Stretching zero-point energy of ethyl methyl sulfide

Consider the 8 bonds to hydrogen of ethyl methyl sulfide (SMILES CCSC), with the dihedral C–C–S–C near 70°, leaving out all other motion: 1 is C–H (1.100 Å, a = 1.93 Å⁻¹); 2 is C–H (1.101 Å, a = 1.96 Å⁻¹); 3 is C–H (1.102 Å, a = 1.96 Å⁻¹); 4 is C–H (1.103 Å, a = 1.98 Å⁻¹); 5 is C–H (1.102 Å, a = 1.95 Å⁻¹); 6 is C–H (1.103 Å, a = 1.94 Å⁻¹); 7 is C–H (1.102 Å, a = 1.94 Å⁻¹); 8 is C–H (1.101 Å, a = 1.93 Å⁻¹). With Δrᵢ a bond's extension and aᵢ its Morse parameter, let xᵢ = aᵢΔrᵢ ∈ ℝ, pᵢ = −i∂/∂xᵢ and yᵢ = 1 − exp(−xᵢ). Wilson's kinetic matrix and B3LYP/def2-SVP force constants, rounded and without couplings under 0.4%, give symmetric matrices g and f. In cm⁻¹, H = p·gp + y·fy, with

p·gp = 67.5(p₁² + p₈²) + 69.7(p₂² + p₃²) + 71.1p₄² + 68.9p₅² + 68.2(p₆² + p₇²) − 3.3(p₁p₂ + p₆p₈) − 3.4p₁p₃ − 3.6p₂p₃ − 3.1p₄p₅ − 3.2(p₆p₇ + p₇p₈),
y·fy = 36300y₁² + 34600y₂² + 34400y₃² + 33100y₄² + 34700y₅² + 34800y₆² + 35300y₇² + 35900y₈² + 360y₂y₃ + 390y₄y₅ + 380y₆y₇ + 290y₆y₈ + 330y₇y₈.

Bound its lowest eigenvalue E. All claims are about this model, not about experiment.

Bounds, including any figure marked "at least", are rounded outwards (lower ones down, upper ones up); within lower bounds, ε and d·η/2 are rounded up, and the bonds' energies down. The percentages below come from the printed numbers.

Uncoupled, each bond would be a Morse oscillator with energy √(gᵢᵢfᵢᵢ) − gᵢᵢ/4, in all 1548.452 + 1535.514 + 1531.019 + 1516.308 + 1529.006 + 1523.521 + 1534.549 + 1539.804 = 12258.173. Since |2gᵢⱼpᵢpⱼ| ≤ ε(gᵢᵢpᵢ² + gⱼⱼpⱼ²) for ε = |gᵢⱼ|/√(gᵢᵢgⱼⱼ), and likewise for f, paying for the cross terms leaves the shares (0.95, 0.949, 0.949, 0.977, 0.977, 0.951, 0.952, 0.951) of the gᵢᵢ and (1, 0.994, 0.994, 0.994, 0.994, 0.989, 0.989, 0.99) of the fᵢᵢ. So E ≥ 1509.66 + 1491.73 + 1487.37 + 1494.41 + 1506.92 + 1477.85 + 1489.32 + 1494.4 = 11951.66, and with one quantum in bond 6 the next level is at least 14810.08.

Completing a square with any vector field F(x) gives p·gp ≥ div F − F·g⁻¹F. Take F = N(y − η) for a matrix N with diagonal d, so that div F = Σdᵢ(1 − yᵢ), and put η = f⁻¹d/2. What remains is a quadratic form, and

E ≥ tr N − d·η/2 whenever f − Nᵀg⁻¹N ⪰ 0.

For N = diag(1526.7, 1517.6, 1512.6, 1521.3, 1533.4, 1510.3, 1522.3, 1525.6) that matrix has the pivots 1730, 1110, 2.93, 533, 2.99, 1320, 988, 3.81, and E ≥ 12169.8 − 131.93. The choice N = √(gf) makes the matrix vanish. Its trace is half the sum of the harmonic frequencies 3036.8, 3036.8, 3052.0, 3108.0, 3119.9, 3133.1, 3139.0, 3161.8, which before their rounding is at least 12393.772. It has d = (1565.09, 1552.64, 1548.13, 1533.93, 1546.08, 1540.25, 1551.28, 1556.37) and η = (0.0216, 0.0223, 0.0224, 0.0230, 0.0221, 0.0219, 0.0218, 0.0215), whose unrounded values give d·η/2 ≤ 136.796.

From above, take the product of exp(−bᵢ(1 − mᵢ)xᵢ + bᵢyᵢ), with b = (23.19, 22.28, 22.22, 21.58, 22.44, 22.59, 22.75, 23.06) and means ⟨y⟩ = m = (0.0216, 0.0223, 0.0224, 0.023, 0.0222, 0.0219, 0.0218, 0.0215). Its energy is 6061.20 (kinetic) + 6060.91 (variances) + 136.93 (m·fm). Ritz's method multiplies it by polynomials in y. Each distance below is to the best opposite bound, 12256.992171 or 12256.992173, relative to the anharmonic correction 136.796.

method | bound | distance | time
N diagonal | ≥ 12037.87 | 160% | 30 ms
N on bonds that meet (22 entries) | ≥ 12256.976 | 0.012% | 30 ms
N full (64 entries) | ≥ 12256.976 | 0.012% | 10 ms
degree 0 (1 function) | ≤ 12259.1 | 1.5% | 40 ms
degree 2 (45 functions) | ≤ 12257.024 | 0.023% | 50 ms
degree 4 (495 functions) | ≤ 12256.992230 | 4.3×10⁻⁵% | 70 ms
degree 6 (3003 functions) | ≤ 12256.992173 | 1.5×10⁻⁶% | 200 ms

Temple's inequality, with the variance 0.003484 at degree 6 and the next level's bound 14810.08, gives E ≥ 12256.992171. That beats the full N. So 12256.992171 ≤ E ≤ 12256.992173 for ethyl methyl sulfide, and the uncoupled value is too high by at least 1.1.

Forcing some entries of N to zero, and maximizing its trace again, shows what the 5 kinds of pair with the largest |NᵢⱼNⱼᵢ| are worth; the loss is the fall in the lower bound. Couplings are relative to the geometric mean of the diagonal, and the correlation of the y's is the Ritz state's.

pairs | bonds | in g | in f | correlation | loss
(1,3) | C–H, C–H | −0.025 | 0 | −0.012 | 38
(1,2) | C–H, C–H | −0.024 | 0 | −0.012 | 37
(2,3) | C–H, C–H | −0.026 | 0.005 | −0.015 | 31
(6,8) | C–H, C–H | −0.024 | 0.004 | −0.014 | 31
(7,8) | C–H, C–H | −0.024 | 0.005 | −0.014 | 29

For other masses, recalculate the full N, and the Ritz value at degree 6 with b and m adapted to the new g. A deuteron on bond 1 makes g₁₁ = 36.37 and 11848.175 ≤ E ≤ 11848.193. A deuteron on bond 2 makes g₂₂ = 37.6 and 11852.317 ≤ E ≤ 11852.335. A deuteron on bond 3 makes g₃₃ = 37.6 and 11853.503 ≤ E ≤ 11853.521. A deuteron on bond 4 makes g₄₄ = 38.34 and 11857.434 ≤ E ≤ 11857.451. A deuteron on bond 5 makes g₅₅ = 37.12 and 11853.446 ≤ E ≤ 11853.463. A deuteron on bond 6 makes g₆₆ = 36.75 and 11854.788 ≤ E ≤ 11854.805. A deuteron on bond 7 makes g₇₇ = 36.75 and 11851.856 ≤ E ≤ 11851.873. A deuteron on bond 8 makes g₈₈ = 36.37 and 11850.386 ≤ E ≤ 11850.404. In this model deuterium therefore prefers bond 1 (C–H), by at least 2.1 cm⁻¹.

Gaps and ratios use the printed bounds unless stated. Intermediate decimals and uncertified values are each rounded from full precision. The final lower bound is from Temple's inequality.